Rotating before bounding: the Majorana–Hubbard model on a graph of six sites and eight bonds

The γᵢ are Hermitian, with γᵢγⱼ + γⱼγᵢ = 2δᵢⱼ, and act on 8 states, of both fermion parities. A string is a Hermitian product such as iγ₁γ₂, and squares to 1. Enclose the lowest eigenvalue E₀ of
  (a) H = 2iγ₁γ₂ − iγ₁γ₃ − iγ₂γ₃ + 2iγ₂γ₄ + iγ₃γ₄ − iγ₃γ₅ + iγ₄γ₆ − iγ₅γ₆ + 3γ₃γ₄γ₅γ₆
  (b) H = −iγ₁γ₂ − iγ₁γ₃ − iγ₂γ₃ − iγ₂γ₄ − iγ₃γ₄ − iγ₃γ₅ − iγ₄γ₆ − iγ₅γ₆ − 2γ₃γ₄γ₅γ₆

Bounds, including intermediate ones, are rounded outwards (lower ones down, upper ones up). Percentages come from the rounded numbers as printed.

(a) A sum Σ aP of mutually anticommuting strings squares to Σ a², so it is at least −√(Σ a²). Splitting the terms into such groups,
  2iγ₁γ₂ − iγ₁γ₃ ≥ −√(4 + 1) = −√5
  −iγ₂γ₃ + 2iγ₂γ₄ + 3γ₃γ₄γ₅γ₆ ≥ −√(1 + 4 + 9) = −√14
  iγ₃γ₄ − iγ₃γ₅ ≥ −√(1 + 1) = −√2
  iγ₄γ₆ − iγ₅γ₆ ≥ −√(1 + 1) = −√2
and E₀ ≥ −2√2 − √5 − √14 ≥ −8.8062.

A unitary U = exp(iθG/2) keeps the spectrum but changes this bound, so G and θ can be chosen to improve it. A string P that anticommutes with G becomes U†PU = cP + i·sPG, where c = cos θ and s = sin θ. G = iγ₄γ₅ with c = 0.6, s = −0.8 sends
  2iγ₂γ₄ → (6i/5)γ₂γ₄ + (8i/5)γ₂γ₅, iγ₃γ₄ → (3i/5)γ₃γ₄ + (4i/5)γ₃γ₅, −iγ₃γ₅ → −(3i/5)γ₃γ₅ + (4i/5)γ₃γ₄, iγ₄γ₆ → (3i/5)γ₄γ₆ + (4i/5)γ₅γ₆, −iγ₅γ₆ → −(3i/5)γ₅γ₆ + (4i/5)γ₄γ₆
and gives H′ = 2iγ₁γ₂ − iγ₁γ₃ − iγ₂γ₃ + (6i/5)γ₂γ₄ + (8i/5)γ₂γ₅ + (7i/5)γ₃γ₄ + (i/5)γ₃γ₅ + (7i/5)γ₄γ₆ + (i/5)γ₅γ₆ + 3γ₃γ₄γ₅γ₆.

Grouping again,
  2iγ₁γ₂ − iγ₁γ₃ ≥ −2.237
  −iγ₂γ₃ + (6i/5)γ₂γ₄ + (8i/5)γ₂γ₅ + 3γ₃γ₄γ₅γ₆ ≥ −3.742
  (7i/5)γ₃γ₄ + (7i/5)γ₄γ₆ ≥ −1.98
  (i/5)γ₃γ₅ + (i/5)γ₅γ₆ ≥ −0.283
so E₀ ≥ −8.242.

For an upper bound, use the original H and start from the state with iγ₁γ₂ = iγ₃γ₄ = iγ₅γ₆ = −1. Apply U in turn for
  G = iγ₃γ₆, c₁ = 3/5, s₁ = −4/5
  G = iγ₁γ₄, c₂ = 12/13, s₂ = −5/13
  G = iγ₄γ₅, c₃ = 12/13, s₃ = −5/13
Only products of the fixed strings have nonzero means in the starting state, so ⟨iγ₁γ₂⟩ = ⟨γ₃γ₄γ₅γ₆⟩ = −c₂ = −12/13, ⟨iγ₁γ₃⟩ = −c₁s₂ = 3/13, ⟨iγ₂γ₃⟩ = 0, ⟨iγ₂γ₄⟩ = s₂c₃ = −60/169, ⟨iγ₃γ₄⟩ = −c₁c₂c₃ + s₁s₃ = −172/845, ⟨iγ₃γ₅⟩ = −s₁c₃ − c₁c₂s₃ = 804/845, ⟨iγ₄γ₆⟩ = s₁c₂c₃ + c₁s₃ = −771/845, ⟨iγ₅γ₆⟩ = −c₁c₃ + s₁c₂s₃ = −228/845. This gives ⟨H⟩ = 2·(−12/13) − 3/13 + 2·(−60/169) − 172/845 − 804/845 − 771/845 + 228/845 + 3·(−12/13) = −478/65 ≤ −7.3538.

Hence −8.242 ≤ E₀ ≤ −7.3538, a gap of 12% of the trial energy's depth below the spectrum's mean (at 0). Numerically (uncertified) E₀ ≈ −7.4571, so the lower bound has 88% of the slack.

(b) Grouping the terms,
  −iγ₁γ₃ − iγ₂γ₃ − 2γ₃γ₄γ₅γ₆ ≥ −√(1 + 1 + 4) = −√6
  −iγ₂γ₄ − iγ₃γ₄ − iγ₄γ₆ ≥ −√(1 + 1 + 1) = −√3
  −iγ₃γ₅ − iγ₅γ₆ ≥ −√(1 + 1) = −√2
  −iγ₁γ₂ ≥ −1
and E₀ ≥ −1 − √2 − √3 − √6 ≥ −6.5958.

G = iγ₄γ₅ with c = 0.6, s = −0.8 sends
  −iγ₂γ₄ → −(3i/5)γ₂γ₄ − (4i/5)γ₂γ₅, −iγ₃γ₄ → −(3i/5)γ₃γ₄ − (4i/5)γ₃γ₅, −iγ₃γ₅ → −(3i/5)γ₃γ₅ + (4i/5)γ₃γ₄, −iγ₄γ₆ → −(3i/5)γ₄γ₆ − (4i/5)γ₅γ₆, −iγ₅γ₆ → −(3i/5)γ₅γ₆ + (4i/5)γ₄γ₆
and gives H′ = −iγ₁γ₂ − iγ₁γ₃ − iγ₂γ₃ − (3i/5)γ₂γ₄ − (4i/5)γ₂γ₅ + (i/5)γ₃γ₄ − (7i/5)γ₃γ₅ + (i/5)γ₄γ₆ − (7i/5)γ₅γ₆ − 2γ₃γ₄γ₅γ₆.
G = iγ₁γ₅ with c = 0.6, s = −0.8 sends
  −iγ₁γ₂ → −(3i/5)γ₁γ₂ + (4i/5)γ₂γ₅, −iγ₁γ₃ → −(3i/5)γ₁γ₃ + (4i/5)γ₃γ₅, −(4i/5)γ₂γ₅ → −(12i/25)γ₂γ₅ − (16i/25)γ₁γ₂, −(7i/5)γ₃γ₅ → −(21i/25)γ₃γ₅ − (28i/25)γ₁γ₃, −(7i/5)γ₅γ₆ → −(21i/25)γ₅γ₆ + (28i/25)γ₁γ₆, −2γ₃γ₄γ₅γ₆ → −1.2γ₃γ₄γ₅γ₆ + 1.6γ₁γ₃γ₄γ₆
and gives H″ = −(31i/25)γ₁γ₂ + (8i/25)γ₂γ₅ − (43i/25)γ₁γ₃ − (i/25)γ₃γ₅ − iγ₂γ₃ − (3i/5)γ₂γ₄ + (i/5)γ₃γ₄ + (i/5)γ₄γ₆ − (21i/25)γ₅γ₆ + (28i/25)γ₁γ₆ − 1.2γ₃γ₄γ₅γ₆ + 1.6γ₁γ₃γ₄γ₆.

Grouping again,
  −(31i/25)γ₁γ₂ − (43i/25)γ₁γ₃ + (28i/25)γ₁γ₆ ≥ −2.398
  −iγ₂γ₃ − (3i/5)γ₂γ₄ + 1.6γ₁γ₃γ₄γ₆ − 1.2γ₃γ₄γ₅γ₆ ≥ −2.316
  (i/5)γ₃γ₄ + (i/5)γ₄γ₆ ≥ −0.283
  (8i/25)γ₂γ₅ − (i/25)γ₃γ₅ − (21i/25)γ₅γ₆ ≥ −0.9
so E₀ ≥ −5.897.

For an upper bound, use the original H and start from the state with iγ₁γ₂ = iγ₅γ₆ = 1, iγ₃γ₄ = −1. Apply U in turn for
  G = iγ₃γ₆, c₁ = 3/5, s₁ = 4/5
  G = iγ₄γ₅, c₂ = 4/5, s₂ = −3/5
  G = iγ₂γ₃, c₃ = 24/25, s₃ = 7/25
  G = γ₂γ₄γ₅γ₆, c₄ = 24/25, s₄ = 7/25
Then ⟨iγ₁γ₂⟩ = ⟨γ₃γ₄γ₅γ₆⟩ = c₃c₄ = 576/625, ⟨iγ₁γ₃⟩ = s₃ = 7/25, ⟨iγ₂γ₃⟩ = c₃s₄ = 168/625, ⟨iγ₂γ₄⟩ = c₁c₂s₃ + s₁s₂s₃ = 0, ⟨iγ₃γ₄⟩ = −c₁c₂c₃c₄ − s₁s₂c₃c₄ = 0, ⟨iγ₃γ₅⟩ = s₁c₂c₃c₄ − c₁s₂c₃c₄ = 576/625, ⟨iγ₄γ₆⟩ = s₁c₂ − c₁s₂ = 1, ⟨iγ₅γ₆⟩ = c₁c₂ + s₁s₂ = 0. This gives ⟨H⟩ = −576/625 − 7/25 − 168/625 − 576/625 − 1 − 2·(576/625) = −5.2352.

Hence −5.897 ≤ E₀ ≤ −5.2352, a gap of 13% of the trial energy's depth below the spectrum's mean (at 0). Numerically E₀ ≈ −5.4631, so the lower bound has 66% of the slack.